Ground-state bootstrap of a ring of double wells with one diagonal

On the whole of ℝ⁴, with ħ = 1, H = ½(p_x² + p_y² + p_z² + p_w²) + V and
  V = −0.5(x² + y² + z² + w²) + (x⁴ + y⁴ + z⁴ + w⁴) + [(x − w)⁴ + (x − y)⁴ + (x − z)⁴ + (y − z)⁴ + (z − w)⁴].
Bound the ground energy E₀ on both sides.

Bounds, including derived ones, are rounded outwards (lower ones down, upper ones up). Widths, growth factors and percentages come from the printed numbers, and keep two significant digits.

Expanded, V = 4x⁴ − 4x³y − 4x³z − 4x³w + 6x²y² + 6x²z² + 6x²w² − 4xy³ − 4xz³ − 4xw³ + 3y⁴ − 4y³z + 6y²z² − 4yz³ + 4z⁴ − 4z³w + 6z²w² − 4zw³ + 3w⁴ − 0.5x² − 0.5y² − 0.5z² − 0.5w². The ground state is invariant under (x, y, z, w) → (−x, −y, −z, −w), (y, w) → (w, y) and (x, z) → (z, x). The partial derivatives of V are
  V_x = 16x³ − 12x²y − 12x²z − 12x²w + 12xy² + 12xz² + 12xw² − 4y³ − 4z³ − 4w³ − x
  V_y = −4x³ + 12x²y − 12xy² + 12y³ − 12y²z + 12yz² − 4z³ − y
  V_z = −4x³ + 12x²z − 12xz² − 4y³ + 12y²z − 12yz² + 16z³ − 12z²w + 12zw² − 4w³ − z
  V_w = −4x³ + 12x²w − 12xw² − 4z³ + 12z²w − 12zw² + 12w³ − w
Stationarity, ⟨[H, O]⟩ = 0, gives
  O = xp_x: ⟨p_x²⟩ = 16⟨x⁴⟩ − 12⟨x³y⟩ − 12⟨x³z⟩ − 12⟨x³w⟩ + 12⟨x²y²⟩ + 12⟨x²z²⟩ + 12⟨x²w²⟩ − 4⟨xy³⟩ − 4⟨xz³⟩ − 4⟨xw³⟩ − ⟨x²⟩
  O = yp_y: ⟨p_y²⟩ = −4⟨x³y⟩ + 12⟨x²y²⟩ − 12⟨xy³⟩ + 12⟨y⁴⟩ − 12⟨y³z⟩ + 12⟨y²z²⟩ − 4⟨yz³⟩ − ⟨y²⟩
  O = xp_y − yp_x: −4⟨x⁴⟩ − 4⟨x³y⟩ + 12⟨x²yz⟩ + 12⟨x²yw⟩ − 12⟨xy²z⟩ − 12⟨xyw²⟩ − 4⟨xz³⟩ + 4⟨y⁴⟩ + 4⟨yz³⟩ + 4⟨yw³⟩ = 0
  O = xp_w − wp_x: −4⟨x⁴⟩ − 4⟨x³w⟩ + 12⟨x²yw⟩ + 12⟨x²zw⟩ − 12⟨xy²w⟩ − 4⟨xz³⟩ − 12⟨xzw²⟩ + 4⟨y³w⟩ + 4⟨z³w⟩ + 4⟨w⁴⟩ = 0
  O = yp_z − zp_y: −4⟨x³y⟩ + 4⟨x³z⟩ + 12⟨xy²z⟩ − 12⟨xyz²⟩ − 4⟨y⁴⟩ + 4⟨yz³⟩ − 12⟨yz²w⟩ + 12⟨yzw²⟩ − 4⟨yw³⟩ + 4⟨z⁴⟩ = 0
  O = zp_w − wp_z: −4⟨x³z⟩ + 4⟨x³w⟩ + 12⟨xz²w⟩ − 12⟨xzw²⟩ + 4⟨y³w⟩ − 12⟨y²zw⟩ + 12⟨yz²w⟩ − 4⟨z⁴⟩ − 4⟨z³w⟩ + 4⟨w⁴⟩ = 0
So E₀ = ⟨ε⟩, with ε = 12x⁴ − 12x³y − 12x³z − 12x³w + 18x²y² + 18x²z² + 18x²w² − 12xy³ − 12xz³ − 12xw³ + 9y⁴ − 12y³z + 18y²z² − 12yz³ + 12z⁴ − 12z³w + 18z²w² − 12zw³ + 9w⁴ − x² − y² − z² − w².

Every state has ⟨O†O⟩ ≥ 0, and the ground state also has ⟨O†[H, O]⟩ ≥ 0, as O cannot lower its energy. For O = ∂_x + W, with a polynomial W, these are ⟨P⟩ ≥ 0 and ⟨N⟩ ≥ 0, where
  P = xV_x + W² − W_x, N = ½V_xx − 2WV_x + 0.5|∇W|², and likewise in the other variables.

From below:
  O = ∂_x + 2.5x − 0.5y − 0.6z − 0.5w: P₁ = 16x⁴ − 12x³y − 12x³z − 12x³w + 12x²y² + 12x²z² + 12x²w² − 4xy³ − 4xz³ − 4xw³ + 5.25x² − 2.5xy − 3xz − 2.5xw + 0.25y² + 0.6yz + 0.5yw + 0.36z² + 0.6zw + 0.25w² − 2.5
  O = ∂_y − 0.5x + 2.1y − 0.5z − 0.1w: P₂ = −4x³y + 12x²y² − 12xy³ + 12y⁴ − 12y³z + 12y²z² − 4yz³ + 0.25x² − 2.1xy + 0.5xz + 0.1xw + 3.41y² − 2.1yz − 0.42yw + 0.25z² + 0.1zw + 0.01w² − 2.1
  O = ∂_z − 0.6x − 0.5y + 2.5z − 0.5w: P₃ = −4x³z + 12x²z² − 12xz³ − 4y³z + 12y²z² − 12yz³ + 16z⁴ − 12z³w + 12z²w² − 4zw³ + 0.36x² + 0.6xy − 3xz + 0.6xw + 0.25y² − 2.5yz + 0.5yw + 5.25z² − 2.5zw + 0.25w² − 2.5
  O = ∂_w − 0.5x − 0.1y − 0.5z + 2.1w: P₄ = −4x³w + 12x²w² − 12xw³ − 4z³w + 12z²w² − 12zw³ + 12w⁴ + 0.25x² + 0.1xy + 0.5xz − 2.1xw + 0.01y² + 0.1yz − 0.42yw + 0.25z² − 2.1zw + 3.41w² − 2.1
  ε − 0.5P₁ − 0.5P₂ − 0.5P₃ − 0.5P₄ = 4x⁴ − 4x³y − 4x³z − 4x³w + 6x²y² + 6x²z² + 6x²w² − 4xy³ − 4xz³ − 4xw³ + 3y⁴ − 4y³z + 6y²z² − 4yz³ + 4z⁴ − 4z³w + 6z²w² − 4zw³ + 3w⁴ − 4.055x² + 1.95xy + 2.5xz + 1.95xw − 2.96y² + 1.95yz − 0.08yw − 4.055z² + 1.95zw − 2.96w² + 4.6
This is 3 plus a sum of squares, whose exact Gram matrix has size 11.
Hence E₀ ≥ 3.

From above:
  O = ∂_x + 4.2x − 0.3y − 0.3z − 0.3w: N₅ = −134.4x⁴ + 110.4x³y + 110.4x³z + 110.4x³w − 108x²y² − 14.4x²yz − 14.4x²yw − 108x²z² − 14.4x²zw − 108x²w² + 40.8xy³ + 7.2xy²z + 7.2xy²w + 7.2xyz² + 7.2xyw² + 40.8xz³ + 7.2xz²w + 7.2xzw² + 40.8xw³ − 2.4y⁴ − 2.4y³z − 2.4y³w − 2.4yz³ − 2.4yw³ − 2.4z⁴ − 2.4z³w − 2.4zw³ − 2.4w⁴ + 32.4x² − 12.6xy − 12.6xz − 12.6xw + 6y² + 6z² + 6w² + 8.455
  O = ∂_y − 0.3x + 3.9y − 0.3z − 0.1w: N₆ = −2.4x⁴ + 38.4x³y − 2.4x³z − 0.8x³w − 100.8x²y² + 7.2x²yz + 2.4x²yw + 100.8xy³ − 14.4xy²z − 2.4xy²w + 7.2xyz² − 2.4xz³ − 93.6y⁴ + 100.8y³z + 2.4y³w − 100.8y²z² − 2.4y²zw + 38.4yz³ + 2.4yz²w − 2.4z⁴ − 0.8z³w + 6x² − 12.6xy + 25.8y² − 12.6yz − 0.2yw + 6z² + 7.2
  O = ∂_z − 0.3x − 0.3y + 4.2z − 0.3w: N₇ = −2.4x⁴ − 2.4x³y + 40.8x³z − 2.4x³w + 7.2x²yz − 108x²z² + 7.2x²zw − 2.4xy³ + 7.2xy²z − 14.4xyz² + 110.4xz³ − 14.4xz²w + 7.2xzw² − 2.4xw³ − 2.4y⁴ + 40.8y³z − 2.4y³w − 108y²z² + 7.2y²zw + 110.4yz³ − 14.4yz²w + 7.2yzw² − 2.4yw³ − 134.4z⁴ + 110.4z³w − 108z²w² + 40.8zw³ − 2.4w⁴ + 6x² − 12.6xz + 6y² − 12.6yz + 32.4z² − 12.6zw + 6w² + 8.455
  O = ∂_w − 0.3x − 0.1y − 0.3z + 3.9w: N₈ = −2.4x⁴ − 0.8x³y − 2.4x³z + 38.4x³w + 2.4x²yw + 7.2x²zw − 100.8x²w² − 2.4xyw² − 2.4xz³ + 7.2xz²w − 14.4xzw² + 100.8xw³ − 0.8yz³ + 2.4yz²w − 2.4yzw² + 2.4yw³ − 2.4z⁴ + 38.4z³w − 100.8z²w² + 100.8zw³ − 93.6w⁴ + 6x² − 12.6xw − 0.2yw + 6z² − 12.6zw + 25.8w² + 7.2
  −ε − 0.12N₅ − 0.13N₆ − 0.12N₇ − 0.13N₈ = 5.04x⁴ − 5.848x³y − 5.52x³z − 5.848x³w + 8.064x²y² − 0.072x²yz + 1.104x²yw + 7.92x²z² − 0.072x²zw + 8.064x²w² − 5.712xy³ + 0.144xy²z − 0.552xy²w − 0.072xyz² − 0.552xyw² − 5.52xz³ − 0.072xz²w + 0.144xzw² − 5.712xw³ + 3.744y⁴ − 5.712y³z + 0.264y³w + 8.064y²z² − 0.552y²zw − 5.848yz³ + 1.104yz²w − 0.552yzw² + 0.264yw³ + 5.04z⁴ − 5.848z³w + 8.064z²w² − 5.712zw³ + 3.744w⁴ − 5.168x² + 3.15xy + 3.024xz + 3.15xw − 3.794y² + 3.15yz + 0.052yw − 5.168z² + 3.15zw − 3.794w² − 3.9012
This is −6.05 plus a sum of squares, whose exact Gram matrix has size 11.
Hence E₀ ≤ 6.05.

Give weight 1 to x, y, z and w and weight 2 to each momentum. Both conditions, for all O up to a total weight, and stationarity, for products of two such O, form a semidefinite program in the moments. Its least and greatest ⟨H⟩ bound E₀, and its duals are checked exactly. The width between the bounds is relative to the zero-point energy, E₀ − min V ≈ 4.40.

constraints | free moments | lower | upper | width | seconds
⟨V⟩ with position moments only | 19 | −0.2501 | none | — | 0.07
weight 2, without ⟨O†[H, O]⟩ ≥ 0 | 18 | 3.13 | none | — | 0.09
weight 2 (19 operators) | 18 | 3.13 | 5.53 | 0.55 | 0.2
weight 3 (55 operators) | 56 | 4.1391 | 4.27 | 0.030 | 0.6
weight 4 (140 operators) | 138 | 4.147543 | 4.1492 | 3.8×10⁻⁴ | 5
weight 5 (316 operators) | 322 | 4.1476039 | 4.1476067 | 6.4×10⁻⁷ | 97

Trial states give E₀ ≤ 4.58 (Hartree product) and E₀ ≤ 4.1476055 (15 oscillator states a variable). The bootstrap's upper bound passes the first at weight 3.

With constraints left out at weight 3, each bound's distance from the opposite end of the best interval, [4.1476039, 4.1476055], grows by the factor in brackets:

restriction | lower | upper
momenta appear in no product | 4.121 (×3.1) | 5.33 (×9.7)
no O above weight 2 mixes three variables | 4.1385 (×1.1) | 4.27 (×1.0)
⟨O†O⟩ only without momenta | 1.23 (×340) | 5.37 (×10)
⟨O†[H, O]⟩ ≥ 0 only to weight 2, stationarity kept | 3.13 (×120) | 5.53 (×11)
⟨O†O⟩ only to weight 2 | 3.13 (×120) | 5.53 (×11)

The same constraints bound other means. The further columns are uncertified.

mean of | certified at weight 3 | a loose optimum at weight 2, without ⟨O†[H, O]⟩ ≥ 0 | Hartree product state
x² | [0.199, 0.213] | 0.26 | 0.15
y² | [0.217, 0.233] | 0.30 | 0.17
xy | [0.066, 0.078] | 0.095 | 0 within 10⁻⁴
yw | [0.040, 0.058] | 0.069 | 0 within 10⁻⁴
x⁴ | [0.115, 0.127] | 0.13 | 0.061
p_x² | [1.556, 1.605] | 1.25 | 1.71

The variance of x is at least 0.199, so the dipole sum rule makes its polarizability at least 4 × 0.199² ≥ 0.158. A Gaussian with variances 0.15, 0.17, 0.15 and 0.17 gives E₀ ≤ 4.625, above the best upper bound by 11% of the zero-point energy. The harmonic approximation min V + ½Σω, with min V ≈ −0.25 and ω ≈ 1.41, 1.41, 1.41, 1.41, gives 2.57, which is provably too low.